Sum-rule bounds on the frontier π polarizability of 5-hydroxyindole

5-Hydroxyindole, C₈H₇NO, has the SMILES Oc1ccc2[nH]ccc2c1, whose order numbers its heavy atoms. It is held planar, with these (y, z) in Å: O1 (0.64, −3.27), C2 (0.25, −1.95), C3 (−1.15, −1.72), C4 (−1.65, −0.42), C5 (−0.73, 0.63), N6 (−0.94, 2.00), C7 (0.29, 2.64), C8 (1.29, 1.71), C9 (0.67, 0.42), C10 (1.16, −0.91), H on O1 (1.61, −3.31). The other hydrogens lie on the outer bisectors, with C–H = 1.09 Å and N–H = 1.01 Å. Ĥ is the Coulomb Hamiltonian of 8 of its 12 valence π electrons (62 electrons in all are frozen) in 8 orbitals: π₃² π₄² π₅² π₆² of Hartree–Fock (RHF) in 6-31G, and the 4 virtual π combinations closest to the STO-3G space. Its rounded integrals define a finite-basis problem, not the continuum one. Energies are in Eh, with totals counted from E(RHF) = −436.152 Eh. The Fock levels are π₃ −0.443 (20% on O1), π₄ −0.388 (26% on C8), π₅ −0.288 (24% on C10), π₆ −0.285 (24% on C3), π₇ 0.200 (22% on C4), π₈ 0.259 (33% on C2), π₉ 0.333 (33% on C8) and π₁₀ 0.472 (21% on C9). Percentages are uncertified weights of orbitals on atoms and, below, of vectors in excitations i → a of the RHF determinant (only the largest are listed).

ψ is the lowest of 1764 ¹A′ states (in Cs). An excited state n, at ω above it, has strength s = |⟨n|Z|ψ⟩|², where Z sums the electrons' coordinates. Bound α_zz = 2Σs/ω, and likewise α_yy, in atomic units, from the sums m_k = Σsωᵏ, which are expectation values in ψ, and a sharp floor under ω. Bounds are rounded outwards. Widths are taken from the printed bounds; other table entries, intermediate steps and diagnostics use unrounded values.

Z takes ψ into 1763 excited ¹A′ states, as 46% π₆ → π₇ and 34% π₅ → π₈. The lowest (28% π₅ → π₇) has ω ≥ Δ = 0.236. Both ψ and Δ come from an untimed diagonalization, and are then verified. The sums are m₀ = 8.80570, m₁ = 3.43883, m₂ = 1.40495 and m₃ = 0.623626. Putting every ω at Δ gives Unsöld's α_zz ≤ 2m₀/Δ = 17.611/0.236 ≈ 74.7. The mean is a₁ = m₁/m₀ = 0.39052, so by convexity α_zz ≥ 17.611/0.39052 ≈ 45.0. With the variance b₁² = m₂/m₀ − a₁² ≈ 0.00704, the worst case is a 2×2 matrix with elements a₁, b₁ and a* that has one level at Δ. That needs a* = 0.236 + 0.00704/(0.39052 − 0.236) ≈ 0.2816, so α_zz ≤ 17.611/(0.39052 − 0.00704/0.2816) ≈ 48.2. From m₃ the true element is a₂ ≈ 0.8185, and 17.611/(0.39052 − 0.00704/0.8185) ≈ 46.11 is a lower bound again. In general the sums through m_2k fix k Lanczos steps, and α_zz = 2m₀/(a₁ − b₁²/(a₂ − b₂²/…)). As the derivatives of 1/ω alternate in sign, this is too low when cut off after a_k (Gauss), and too high when closed by the a* that puts a pole at Δ (Radau):
k | a_k | b_k | a* | α_zz ≥ | ≤ | width/middle
1 | 0.3905 | 0.08391 | 0.2816 | 45.0 | 48.2 | 6.9%
2 | 0.8185 | 0.2968 | 0.4000 | 46.11 | 46.50 | 0.84%
3 | 0.9276 | 0.4534 | 0.6256 | 46.249 | 46.342 | 0.20%
4 | 1.200 | 0.6107 | 0.8850 | 46.285 | 46.315 | 0.065%
5 | 1.518 | 0.6522 | 0.9085 | 46.2984 | 46.3075 | 0.020%

The 5 steps take 15 ms. At k = 2, Gauss puts the rounded strengths 8.502 at 0.375 and 0.304 at 0.834, and Radau 0.569 at 0.236, 8.099 at 0.391 and 0.139 at 0.982. The uncertified spectrum's main lines are 0.706 at 0.313 (28% π₅ → π₇), 4.84 at 0.376 (45% π₅ → π₈) and 1.00 at 0.381 (24% π₆ → π₈). Radau's pole at Δ gives 10% of its bound, but the real level only 1.4% of α_zz. The upper side has 50% of the unrounded slack. The oscillator strengths sum to 2m₁ = 6.88, against 8 active electrons.

Y takes ψ into 1763 excited ¹A′ states, as 32% π₅ → π₇, 21% π₆ → π₈ and 16% π₄ → π₉. The lowest (28% π₅ → π₇) has ω ≥ Δ = 0.236. Here m₀ = 6.204, so α_yy ≤ 12.41/0.236 ≈ 52.6, and then:
k | a_k | b_k | a* | α_yy ≥ | ≤ | width/middle
1 | 0.4432 | 0.1016 | 0.2859 | 27.9 | 30.5 | 8.9%
2 | 0.7049 | 0.3094 | 0.4644 | 28.95 | 29.37 | 1.4%
3 | 0.8515 | 0.3734 | 0.5961 | 29.142 | 29.236 | 0.32%
4 | 1.152 | 0.5041 | 0.6935 | 29.181 | 29.206 | 0.086%

By each table's last row, the difference α_zz − α_yy lies in [17.0924, 17.1265], and its sign is settled at k = 1. At a frequency ν < 0.236, 2/ω becomes 1/(ω − ν) + 1/(ω + ν). At k = 5, the ν² coefficient of α_zz lies in [336.0, 337.9], and α_zz(ν) in:
ν | k = 1 | k = 2 | k = 5
0.071 | [46.6, 50.8] | [47.80, 48.39] | [48.060, 48.082]
0.14 | [51.7, 61.0] | [53.4, 55.2] | [54.05, 54.19]
0.21 | [63.4, 122.3] | [66.9, 81.6] | [68.8, 71.6]